Ising triangular-lattice fragment of five spins with a mode that reaches two spins

With Pauli matrices X, Y, Z, and no cut-off on the quanta, whose energy is the unit,
H = h + a†a + gV(a + a†), g = 0.8,
h = X₁ + X₂ + X₃ + X₄ + X₅ − 0.5(Z₁Z₂ + Z₁Z₃ + Z₂Z₃ + Z₃Z₄ + Z₃Z₅ + Z₄Z₅),
V = Z₁ + Z₃.
Enclose the lowest energy E.

Bounds are rounded outwards (lower ones down, upper ones up). Gaps come from the printed numbers.

h has the lowest level −5.482. With |A|² = A†A, dropping |a + gV|² leaves h − 0.64V² ≥ −7.521, where
V² = 2 + 2Z₁Z₃.
The bound ignores the commutators
C = [h, V] = −2i(Y₁ + Y₃),
D = [V, C] = −4(X₁ + X₃),
C†C = 8 + 8Y₁Y₃.

Eigenstates have ⟨[H, Va]⟩ = ⟨(C − V)a − gV²⟩ = 0. Adding cg times this and its adjoint turns the square into |a + g(1 − c)V − gcC|², and leaves h − g²[(1 + c²)V² − c(1 − c)D + c²C†C]. Its lowest level, a lower bound on E for any c, is at least −7.395 at c = 0.05, −7.322 at 0.1, −7.299 at 0.15, −7.346 at 0.2 and −7.572 at 0.25 (near the best of eleven values tried, 20 ms in all). For c = 0.15 the operator is
h − 0.6544V² + 0.0816D − 0.0144C†C = −1.424 + 0.6736(X₁ + X₃) + X₂ + X₄ + X₅ − 0.5(Z₁Z₂ + Z₂Z₃ + Z₃Z₄ + Z₃Z₅ + Z₄Z₅) − 0.1152Y₁Y₃ − 1.8088Z₁Z₃.

The adiabatic bound works with the coordinate q = (a + a†)/2 instead. The zero-point energy of an oscillator of frequency κ gives a†a ≥ (1 − κ²)q² − (1 − κ)/2, and what is left can be minimized at each q. The lowest level of h + 1.6qV is concave in q, so it lies above its chords, and its slope is at most 3.2 in size. At q = 0, ±0.25, …, ±2 it is at least −5.483, −5.827, −6.454, −7.155, −7.888, −8.64, −9.403, −10.173, −10.949. With κ = 0.1 the worst piece is −4.783 − 3.08q + 0.99q² − 0.45, at q ≈ 1.556, so E ≥ −7.629. A finer and wider grid gives −7.628 at κ = 0.1, and a coherent state at q = 1.5625 gives E ≤ −7.152.

Ritz gives −6.168 with 1 quantum, −6.578 with 2, −7.004 with 4 and −7.1690 with 8. From below, E ≥ x if every 32×32 pivot Fₙ = h + n − x − (n + 1)g²VFₙ₊₁⁻¹V is positive, where a completed square shows Fₙ ≥ n/2 for large n. With that and Ritz at 26 quanta, E is in [−7.1729376, −7.1729375] (80 ms). Relative to the shift from h's level (≈ 1.69) the gaps are 21% (square), 7.5% (commutator) and 27% (adiabatic).

uncertified means | h | V² | D | C†C
lowest level at c = 0 | −5.28 | 3.51 | 4.76 | 4.32
at c = 0.15 | −5.07 | 3.73 | 3.46 | 4.54
Ritz state, with ⟨a†a⟩ ≈ 2.3 | −4.82 | 3.81 | 2.38 | 7.89

As g varies, with the lower bounds on the left:
g | square | commutator (c) | adiabatic (κ) | E | coherent state
0.2 | −5.594 | −5.565 (0.2) | −5.598 (0.8) | [−5.539, −5.538] | −5.482
0.4 | −5.942 | −5.838 (0.2) | −5.954 (0.4) | [−5.742, −5.741] | −5.581
0.6 | −6.571 | −6.386 (0.2) | −6.613 (0.2) | [−6.234, −6.233] | −6.162
0.8 | −7.521 | −7.299 (0.15) | −7.628 (0.1) | [−7.173, −7.172] | −7.152
1.2 | −10.469 | −10.314 (0.05) | −10.713 (0.05) | [−10.228, −10.227] | −10.222
1.6 | −14.806 | −14.679 (0.05) | −15.146 (0) | [−14.648, −14.647] | −14.641